Sums of squares for a spin-½ chain with XXZ, ZXX, XZ and ZX terms

Each site n ∈ ℤ has a spin ½, with Pauli matrices Xₙ, Yₙ, Zₙ, and

H = Σₙ [−XₙXₙ₊₁Zₙ₊₂ − ZₙXₙ₊₁Xₙ₊₂ − XₙZₙ₊₁ − ZₙXₙ₊₁].

Bound the ground-state energy per site, e, by writing H as a constant plus squares.

Bounds are rounded outwards (lower ones down, upper ones up), but values after ≈ are rounded to the nearest. Gaps come from the printed numbers.

Term by term, e ≥ −4. Anticommuting terms do better, with a term shared among its translates where that helps: (−0.5X₁X₂Z₃ − X₁Z₂ − 0.5X₂X₃Z₄)² = 1.5 and (−0.5Z₁X₂X₃ − 0.5Z₂X₃X₄ − Z₃X₄)² = 1.5, so e ≥ −√1.5 − √1.5 ≥ −2.450.

A square A†A has a nonnegative mean, and a Pauli string's lies in [−1, 1]. Write ≃ for equality once summed over translates.
A = 7 − Z₂ − 3X₁Z₂ − 3X₂Z₃ − 2X₁X₂Z₃ − 4X₂X₃Z₄ has A†A = 88 + 18X₁ − 14Z₂ − 42X₁Z₂ − 42X₂Z₃ − 28X₁X₂Z₃ − 56X₂X₃Z₄ ≃ 88 + 18X₁ − 14Z₁ − 84X₁Z₂ − 84X₁X₂Z₃.
B = 7 − 2X₃ − 3Z₂X₃ − 3Z₃X₄ − 3Z₁X₂X₃ − 2Z₃X₄X₅ has B†B = 84 + 12Z₂ − 28X₃ + 12X₅ + 12Z₁X₂ − 42Z₂X₃ − 42Z₃X₄ − 42Z₁X₂X₃ − 28Z₃X₄X₅ ≃ 84 − 16X₁ + 12Z₁ − 72Z₁X₂ − 70Z₁X₂X₃.
The summand of H is then ≃ (1/84) A†A + (1/72) B†B − 31/14 + (1/126) X₁ − (1/36) Z₁X₂X₃, so e ≥ −31/14 − 1/126 − 1/36 = −9/4 ≈ −2.2500.

Matrix-product states of bond dimension χ give e ≤ −2.011 (χ = 2), −2.029 (χ = 4) and −2.031 (χ = 8 to 32). From its unrounded means, the best has ⟨A†A⟩ = 8.2 and ⟨B†B⟩ = 6.6. With their weights these contribute 0.098 + 0.092 = 0.190 to its excess of about 0.219 over −9/4, and the leftover strings the rest. The best product state found has −1.739, which puts the correlation energy at about 0.292. Gaps to −2.031 below are fractions of that.

A semidefinite program finds the best squares built from all strings, of limited length, in a window of sites, with leftover terms of H bounded by their size:

most factors | most sites spanned | window | strings | e ≥ | gap | time
1 | 1 | 4 | 13 | −4 | 674% | 0.02 s
1 | 1 | 12 | 37 | −4 | 674% | 0.03 s
2 | 2 | 4 | 40 | −2.197 | 57% | 0.03 s
2 | 2 | 10 | 112 | −2.119 | 30% | 0.4 s
2 | 3 | 6 | 100 | −2.058 | 9.2% | 0.2 s
3 | 3 | 4 | 112 | −2.085 | 18% | 0.2 s
3 | 3 | 6 | 208 | −2.051 | 6.8% | 3 s
2 | 3 | 10 | 184 | −2.044 | 4.5% | 3 s

So −2.044 ≤ e ≤ −2.031. The lower bound comes from the row (2, 3, 10), by a separate certificate that is not printed. The row (2, 3, 6) falls from −2.058 to −2.069 when the squares may not use Xₙ anywhere, −2.064 without Zₙ, −2.063 without ZₙXₙ₊₁, −2.063 without XₙZₙ₊₁, −2.062 without YₙXₙ₊₁, −2.062 without XₙYₙ₊₁, −2.061 without XₙXₙ₊₁ and −2.060 without ZₙZₙ₊₁. Other strings, which it uses no more than these, were not tested.

uncertified mean | best row's optimum | trial state
XₙXₙ₊₁Zₙ₊₂ | 0.461 | 0.447
ZₙXₙ₊₁Xₙ₊₂ | 0.461 | 0.447
XₙZₙ₊₁ | 0.561 | 0.569
ZₙXₙ₊₁ | 0.561 | 0.569
Xₙ | 0.652 | 0.681
Zₙ | 0.445 | 0.480